Choosing moments to bound the energy of a C₁₄H₁₄ cation with one hexagon in the Hubbard model

The neutral parent is C₁₄H₁₄, with the SMILES [CH2]C([CH2])=Cc1ccc(C(=C)C=C)cc1. Its 14 carbons, numbered in that order, have one π orbital each, and the 14 bonds are 1–2–3, 4–5–…–10, 11–12, 13–14, 2–4, 5–14, 8–13 and 9–11. The Hamiltonian is H = −t Σ hᵢⱼ + U Σ nᵢ↑nᵢ↓, where hᵢⱼ = Σσ (c†ᵢσ cⱼσ + h.c.) hops along a bond. Here t = 1 and U = 1, so energies are in units of t.

E₀ is the lowest energy of this finite lattice model with 13 π electrons. Which of eight families of constraints raise a lower bound on it most?

Bounds are rounded outwards (lower ones down, upper ones up), and in the table of candidates, shares between 1.5% and 2% are rounded down. Unless stated otherwise, gaps and percentages come from the printed numbers.

The Hückel levels are ±2.277, ±1.944, ±1.586, ±1.083, ±1, ±0.588 and 0 (twice), so 13 free electrons leave an open shell, with one in the two orbitals at 0, at a total of −16.96. With the interaction, the best determinant found gives E₀ ≤ −14.0526, and a matrix-product state of bond dimension 200 gives E₀ ≤ −14.2951. Their difference, 0.2425, serves as the correlation energy.

A ground state chosen with total Sᶻ = ½ makes the matrix ⟨A†B⟩ positive semidefinite for A, B in any list of operators, and has ⟨A†(Σnᵢ − 13)⟩ = ⟨A†(Sᶻ − ½)⟩ = 0, so the least ⟨H⟩ under these conditions is a lower bound. The first list has 1, cᵢσ, nᵢ, nᵢ↑nᵢ↓, cᵢ↑cᵢ↓, the spins Sᵢ and their adjoints. Averaging over the four permutations of the atoms that preserve H leaves 791 unknown moments, and the bound is −16.9573, which up to rounding is no better than dropping the interaction. No state has the optimal moments found. They make atom 11 empty, single and double with probabilities p₀ = 0.000, p₁ = 1.000 and p₂ = 0.000, for which Cauchy–Schwarz limits √(⟨h₉,₁₁⟩² + ⟨h₁₁,₁₂⟩²) to √(8p₁)(√p₀ + √p₂) = 0.00, yet they have √(0.822² + 1.815²) = 1.99.

At atom 2 the equations of motion are
  [c₂↑, H] = −c₁↑ − c₃↑ − c₄↑ + n₂↓c₂↑,
  [n₂↓c₂↑, H] = n₂↓c₂↑ − (n₂↓c₁↑ − S⁻₂c₁↓ + c†₁↓c₂↑c₂↓) − (n₂↓c₃↑ − S⁻₂c₃↓ + c†₃↓c₂↑c₂↓) − (n₂↓c₄↑ − S⁻₂c₄↓ + c†₄↓c₂↑c₂↓).
They suggest some of these eight candidates, each taken together with adjoints, spin-rotated images and i ↔ j:
- Hubbard operators: nᵢ↓cᵢ↑ on the 14 atoms
- bond hops: c†ᵢσ cⱼσ′ on the 14 bonds
- spin-dressed electrons: Sᶻᵢcⱼ↑ + S⁻ᵢcⱼ↓ on the 14 bonds
- charge-dressed electrons: nᵢcⱼ↑ on the 14 bonds
- spin-3/2 operators: S⁺ᵢcⱼ↓ on the 14 bonds
- assisted hops: Σσ (nᵢ,−σ − ½)c†ᵢσ cⱼσ on the 14 bonds
- distant spin dressings: Sᶻᵢcₖ↑ + S⁻ᵢcₖ↓ on the 18 pairs i, k two bonds apart
- two-site density matrices: ρ ⪰ 0 on the 14 bonds

Each round tries every candidate left. The table gives the share of the remaining gap that it closes, and the best is kept. A row ends when its family is kept, and too large means over 3500 moments. Nothing tried in round 4 reaches 2%, so we stop there. Figures for sets whose bounds aren't printed use unrounded values.

candidate | round 1 | round 2 | round 3 | round 4
Hubbard operators | 91%
bond hops | 75% | 5% | too large | too large
spin-dressed electrons | 0% | 56%
charge-dressed electrons | 50% | 25% | too large | too large
spin-3/2 operators | 0% | 1.5% | too large | too large
assisted hops | 39% | 1% | 0.4% | 0%
distant spin dressings | 0% | 47% | too large | too large
two-site density matrices | 38% | 4% | 4%

round | added | moments | largest block | seconds for the kept set | E₀ ≥ | gap/correlation energy
1 | Hubbard operators | 1139 | 32 | 1.1 | −14.5471 | 104%
2 | spin-dressed electrons | 2336 | 42 | 5.1 | −14.4060 | 46%
3 | two-site density matrices | 2336 | 42 | 6.2 | −14.4015 | 44%

The spin-dressed electrons work together with the Hubbard operators: they raise the bound by under 0.001 in round 1, but by 0.1411 in round 2. Once the Hubbard operators are in, the gain from bond hops falls from 1.985 to 0.012. Leaving one family out of the final set multiplies its gap by 7.9 (Hubbard operators), 2.3 (spin-dressed electrons) and 1.04 (two-site density matrices).

Here are some uncertified moments of the optima found, beside the symmetry-averaged trial state's. Spin correlations are left out where the energy needn't fix them yet.

moment | round 1 | round 2 | round 3 | trial state
⟨n₁⟩ | 0.930 | 0.889 | 0.894 | 0.912
⟨n₂⟩ | 0.951 | 0.957 | 0.958 | 0.972
⟨n₄⟩ | 0.811 | 0.757 | 0.753 | 0.678
⟨n₅⟩ | 0.955 | 0.960 | 0.959 | 0.968
⟨n₆⟩ | 0.928 | 0.927 | 0.926 | 0.911
⟨n₁↑n₁↓⟩ | 0.065 | 0.082 | 0.085 | 0.102
⟨n₂↑n₂↓⟩ | 0.201 | 0.201 | 0.201 | 0.210
⟨n₄↑n₄↓⟩ | 0.073 | 0.088 | 0.087 | 0.089
⟨n₅↑n₅↓⟩ | 0.193 | 0.198 | 0.198 | 0.210
⟨n₆↑n₆↓⟩ | 0.144 | 0.165 | 0.164 | 0.173
⟨h₁₂⟩ | 1.209 | 1.194 | 1.192 | 1.192
⟨h₂₄⟩ | 0.944 | 0.966 | 0.968 | 0.967
⟨h₄₅⟩ | 1.162 | 1.176 | 1.178 | 1.181
⟨h₅₆⟩ | 1.034 | 1.031 | 1.030 | 1.034
⟨h₆₇⟩ | 1.407 | 1.430 | 1.431 | 1.435
⟨S₁·S₂⟩ | – | −0.179 | −0.178 | −0.178
⟨S₂·S₄⟩ | – | −0.114 | −0.114 | −0.100
⟨S₄·S₅⟩ | – | −0.167 | −0.167 | −0.154
⟨S₅·S₆⟩ | – | −0.129 | −0.129 | −0.118

The mean occupations per one-electron orbital, each rounded on its own, are:

level | round 1 | round 2 | round 3 | trial state
−2.277 | 1.992 | 1.993 | 1.993 | 1.990
−1.944 | 1.987 | 1.987 | 1.986 | 1.986
−1.586 | 1.979 | 1.981 | 1.980 | 1.981
−1.083 | 1.944 | 1.967 | 1.967 | 1.976
−1.000 | 1.933 | 1.969 | 1.969 | 1.982
−0.588 | 1.718 | 1.865 | 1.869 | 1.952
0.000 | 0.680 | 0.568 | 0.567 | 0.518
0.588 | 0.044 | 0.041 | 0.040 | 0.034
1.000 | 0.018 | 0.019 | 0.019 | 0.016
1.083 | 0.014 | 0.018 | 0.017 | 0.016
1.586 | 0.007 | 0.011 | 0.011 | 0.013
1.944 | 0.005 | 0.007 | 0.007 | 0.010
2.277 | 0.001 | 0.007 | 0.007 | 0.008

With the multipliers checked in interval arithmetic, the families kept give −14.4015 ≤ E₀ ≤ −14.2951.